Five spin-polarized electrons in a three-dimensional parabolic dot

N = 5 spin-polarized electrons have H = Σ½(pᵢ² + rᵢ²) + ΣV(rᵢⱼ) on ℝ³, in oscillator units, with V = 0.5/r for each of ten pair distances r. This is Hooke's atom with ω = 4 in atomic units. E is the ground-state energy.

Bounds are rounded outwards (lower ones down, upper ones up), and the constants in the Onsager bound in the safe direction. Gaps come from the printed numbers.

Filling shells gives 1 × 1.5 + 3 × 2.5 + 1 × 3.5 = 12.5 for V = 0, of which 11 is internal. Keeping fractions x of the internal kinetic energy and y of the trap leaves 11√(xy).

Tangent: convexity in r² gives 1/r ≥ 3/(2 × 2.45) − r²/(2 × 2.45³). Over 10 pairs that uses 5 × 0.5/2.45³ = 0.17000 of the trap, so E ≥ 1.5 + 11√0.83000 + 7.5/2.45, at least 14.58.

Pairs: give them 0.05 of the kinetic energy and 0.23 of the trap, as 0.1p²/5 + 0.23r²/10 + 0.5/r each. Its levels are certified to be at least 0.3849 in odd states. So E ≥ 1.5 + 11√(0.95 × 0.77) + 10 × 0.3849 ≥ 14.75. Giving them everything, as Hall and Post do, yields 14.05.

Onsager: centre a countercharge 5 on the centre of mass, ρ = 0, filling a ball of radius 2.45. Its potential is at least 7.5(1 − ρ²/18.0075)/2.45, and its self-energy is 15/2.45. Spreading each electron in a ball of radius 2.45/∛5 costs at most 0.9∛5/2.45. As field energy is positive, ΣV + 0.17000 × ½Σρᵢ² ≥ 0.5 × (9.183 − 3.141) up to rounding, so E ≥ 1.5 + 11√0.83000 + 3.021, at least 14.54.

From above, average the C(6, 1) determinants of least quanta at internal frequency Ω. By relative quanta q, with 1/r in units of √(Ω/2π):
q | pairs | ⟨1/r⟩ | product
1 | 35/4 | 4/3 | 11.667
3 | 5/4 | 1 | 1.250
The sum is 12.917, so the energy is 1.5 + 5.5(Ω + 1/Ω) + 2.577√Ω, and Ω = 0.9 gives E ≤ 15.01.

Relative to the shift 15.01 − 12.5, the gaps are 17% for the tangent, 10% for pairs and 19% for Onsager, so 14.75 ≤ E ≤ 15.01.

For other N:
N | free | tangent point | tangent bound | radius | Onsager | Ω | upper
2 | 4 | 2.3 | 4.22 | 2.4 | 4.18 | 0.95 | 4.27
4 | 9 | 2.35 | 10.31 | 2.35 | 10.24 | 0.9 | 10.56
6 | 16 | 2.55 | 19.03 | 2.55 | 19.05 | 0.88 | 19.68
10 | 30 | 2.7 | 38.61 | 2.65 | 39.19 | 0.84 | 40.49